Weighted clusters for the spin-1/2 Heisenberg model in a field on a bond-depleted simple cubic lattice, J = (1, 1, 1), h = 2

Spins 1/2 sit on an infinite simple cubic lattice with 1/9 of its bonds removed. Its 3D cell has three sites (A1, A2, B), and A1(1,0,0) is A1 shifted by (1,0,0) cells. Each cell's eight bonds form three symmetry classes:
class 1, J₁ = 1: A1–A1(1,0,0), A2–A2(1,0,0) (making chains)
class 2, J₂ = 1: A1–B, A1–B(0,−1,0), A2–B(0,0,1), A2–B(0,1,1) (making one-dimensional strands)
class 3, J₃ = 1: A1–A2, A1–A2(0,−1,0) (making chains)
H = Σ J Sᵢ·Sⱼ − h Σ Sᶻᵢ counts each bond once, with h = 2 and ħ = 1. Bound the ground-state energy per site, e.

Bounds are rounded outwards (lower ones down, upper ones up), and the levels in the term-by-term sum down. Unless stated otherwise, gaps and percentages come from the printed numbers.

Let c₁, c₂, c₃ be the means of ⟨S·S⟩ over each class and m(A), m(B) those of ⟨Sᶻ⟩ over each letter's sites. Then e = (2/3)c₁ + (4/3)c₂ + (2/3)c₃ − (4/3)m(A) − (2/3)m(B). Let each bond take the field (1/3)|J| from an A site and 0.5 |J| from a B site. One bond splits by its total Sᶻ, with levels −0.75, 0.25, −1/12, 7/12 in classes 1 and 3; −0.25 ± √(0.5² + (1/12)²), −1/6, 2/3 in class 2. Term by term, e ≥ −(4/3) × 0.75 − (4/3) × 0.7569 = −2.0092.

Any state bounds e from above. These repeat a unit along the given cell vectors, perhaps with commuting or disjoint gates on top, so that interval arithmetic can evaluate them on the infinite lattice.
optimized unit | repeated by | e ≤
six unentangled spins | (2,0,0) (1,0,−1) (0,1,0) | −0.8678
six spins with 16 commuting gates exp(−iθSᶻSᶻ), one a bond, in local axes | (2,0,0) (1,0,−1) (0,1,0) | −0.9646
one 12-site cluster | (2,0,0) (1,0,−1) (0,2,0) | −0.9286
one 12-site cluster joined by three 4-site gates | (2,0,0) (1,0,−1) (0,2,0) | −0.9630

For Anderson's cluster bound, spread one cell's total couplings, 2 for c₁, 4 for c₂, 2 for c₃, −4 for m(A) and −2 for m(B), over the matching terms in a cluster, to make an operator W. Averaged over its symmetry copies, ⟨W⟩ = 3e in the ground state, so e ≥ λ/3 for its lowest eigenvalue λ. The weights can be tuned, and other terms added with weights that cancel over equivalent places, since neither changes that average. These are five of 38 clusters tried with tuned weights, each the best trade-off of bound and simplicity in its size range, except IV, picked as a weaker contrast:
I, A1 with its six neighbours: A1, A1(1,0,0), A1(−1,0,0), A2, A2(0,−1,0), B, B(0,−1,0)
II, a class-2 bond with seven of its eight neighbours: A1, B, A1(0,1,0), A2, A2(0,−1,−1), B(0,−1,0), A2(0,−1,0), A1(1,0,0), A1(−1,0,0)
III, A1 with its six neighbours and five further sites: A1, B, B(0,−1,0), A2(0,−1,−1), A1(1,0,0), A1(−1,0,0), A2, A2(0,−1,0), A1(0,1,0), A1(0,−1,0), A2(0,0,−1), A2(0,−2,−1)
IV, a hexagon with six of its 18 neighbours: A1, B, A2(0,−1,−1), A2(1,−1,−1), B(1,0,0), A1(1,0,0), B(0,−1,0), B(1,−1,0), A2, A1(0,0,−1), A2(1,0,0), A1(1,0,−1)
V, A1 with its six neighbours and six further sites: A1, A2, A2(0,−1,0), B(0,0,1), B, B(0,−1,0), A2(0,−1,−1), A1(1,0,0), A1(−1,0,0), A1(0,1,0), A1(0,−1,0), A2(0,0,−1), A2(0,−2,−1)

The table has certified lower bounds on e, with the number of free weights in brackets. The gap is from a row's best bound to the best trial state's energy, relative to that energy's magnitude, 0.9646.
cluster | sites | bonds by class | equal weights | tuned weights | added pair terms | added three-site terms | gap | seconds
I | 7 | 2+2+2 | −1.6477 | −1.0863 (2) | none free | none free | 13% | 0.8
II | 9 | 2+5+3 | −1.3814 | −1.0637 (12) | −1.0568 (36) | −1.0547 (122) | 9.3% | 8
III | 12 | 2+8+4 | −1.2586 | −1.0488 (9) | −1.0363 (31) | −1.0340 (121) | 7.2% | 24
IV | 12 | 4+8+4 | −1.1860 | −1.1295 (4) | −1.1280 (12) | −1.1279 (44) | 17% | 8
V | 13 | 2+10+4 | −1.2396 | −1.0470 (11) | −1.0319 (39) | not run | 7.0% | 10
On V, tuned weights close 70% of the gap from −1.2396 and added pair terms 5.5%. The 9 sites of II beat the 12 of IV by 0.0732.

Number the sites of III from 1 to 12. Each row's terms share its weight evenly.
for | terms | equal weight | mean in a ground state of that W | tuned weight
c₁ | 1–5, 1–6 | 2 | −0.436 | 2
c₂ | 1–2, 1–3 | 1 | −0.227 | 2.59
c₂ | 2–4, 3–4 | 1 | −0.386 | 0.49
c₂ | 2–9, 3–10 | 1 | −0.334 | 0.46
c₂ | 2–11, 3–12 | 1 | 0.037 | 0.46
c₃ | 1–7, 1–8 | 1 | −0.220 | 1.91
c₃ | 7–9, 8–10 | 1 | −0.558 | 0.09
m(A) | 1 | −0.4 | −0.277 | −2.48
m(A) | 4 | −0.4 | −0.223 | −0.21
m(A) | 5, 6 | −0.8 | 0.402 | −0.46
m(A) | 7, 8 | −0.8 | 0.295 | −0.46
m(A) | 9, 10 | −0.8 | −0.215 | −0.21
m(A) | 11, 12 | −0.8 | 0.422 | −0.18
m(B) | 2, 3 | −2 | 0.346 | −2
Equal weights let m(A) be −0.277 on site 1 but 0.422 on the equivalent site 11. Tuning gives these two terms the weights −2.5 and −0.090, and both means become 0.112 in a mixture of the tuned W's lowest states. For total Sᶻ = −1, 0, 1, 2, 3, W's lowest levels are −3.0369, −3.1114, −3.1465, −3.1460, −3.1047, and no other sector goes below the least of them. With these rounded weights, interval Cholesky factorization proves W ≥ −3.1465, so e ≥ −1.0489. The table's −1.0488 comes from a separate certificate, with the weights tuned to seven decimals.

That optimum still tells apart operators that the lattice makes equivalent. Added terms equalize the sets (a), (b) and (c) in turn, each the best of up to four tried, using four of the 22 further free weights.
set | added terms | mean just before its turn | weight
(a) | SˣSˣ + SʸSʸ on 1–9, 1–10 | 0.190 | −0.49
(a) | SˣSˣ + SʸSʸ on 4–11, 4–12 | 0.247 | 0.19
(a) | SˣSˣ + SʸSʸ on 7–8 | 0.243 | 0.3
(b) | SˣSˣ + SʸSʸ on 1–11, 1–12 | 0.186 | −0.26
(b) | SˣSˣ + SʸSʸ on 4–9, 4–10 | 0.244 | 0.26
(c) | SˣSˣ + SʸSʸ on 1–4 | 0.188 | −0.26
(c) | SˣSˣ + SʸSʸ on 9–11, 10–12 | 0.261 | 0.26
The 14 earlier weights are now 2, 2.52, 0.47, 0.5, 0.51, 1.95, 0.05, −2.47, −0.2, −0.47, −0.44, −0.22, −0.2, −2. With this rounding, W ≥ −3.1186, so e ≥ −1.0396, a gain of 0.0093. With unrounded weights, the three steps bring 47%, 20% and 33% of the gain. The table's −1.0363 comes from a separate certificate, with all 31 free weights tuned to seven decimals.

The best lower bound is the table's entry for V with added pair terms, whose certificate isn't printed. So −1.0319 ≤ e ≤ −0.9646, which is 0.0968 to 0.1641 below the unentangled state's −0.8678. Diagonalizing 12 sites with periods (2,1,0) (1,0,1) (1,−1,−1) gives an uncertified −1.0256.
uncertified mean | optimum of cluster V | best trial state | difference × coefficient in e
c₁ | −0.3084 | −0.2639 | 0.0297
c₂ | −0.2401 | −0.2114 | 0.0383
c₃ | −0.2947 | −0.2639 | 0.0205
m(A) | 0.1057 | 0.1152 | −0.0127
m(B) | 0.2531 | 0.2660 | −0.0086
The last column adds up to 0.0672, which differs from cluster V's gap of 0.0673 owing to rounding.

Retuning cluster III, without added terms, at other values of h gives these bounds, beside some of its uncertified means:
h | e ≥ | m(A) | m(B)
0.5 | −0.9061 | 0.02 | 0.06
1 | −0.9326 | 0.05 | 0.13
1.5 | −0.9806 | 0.07 | 0.19
2.5 | −1.1397 | 0.14 | 0.31
3 | −1.2482 | 0.18 | 0.35
4 | −1.5261 | 0.26 | 0.42
Used as a trial state at another h, the original ground state has energy e + (−(2/3)m(A) − (1/3)m(B))(h − 2), which can't be below that row's bound. Since e ≤ −0.9646, h = 4 gives (2/3)m(A) + (1/3)m(B) ≤ (−1.5261 + 0.9646)/(−2) ≤ 0.281 and h = 0.5 gives (2/3)m(A) + (1/3)m(B) ≥ (−0.9061 + 0.9646)/1.5 ≥ 0.039.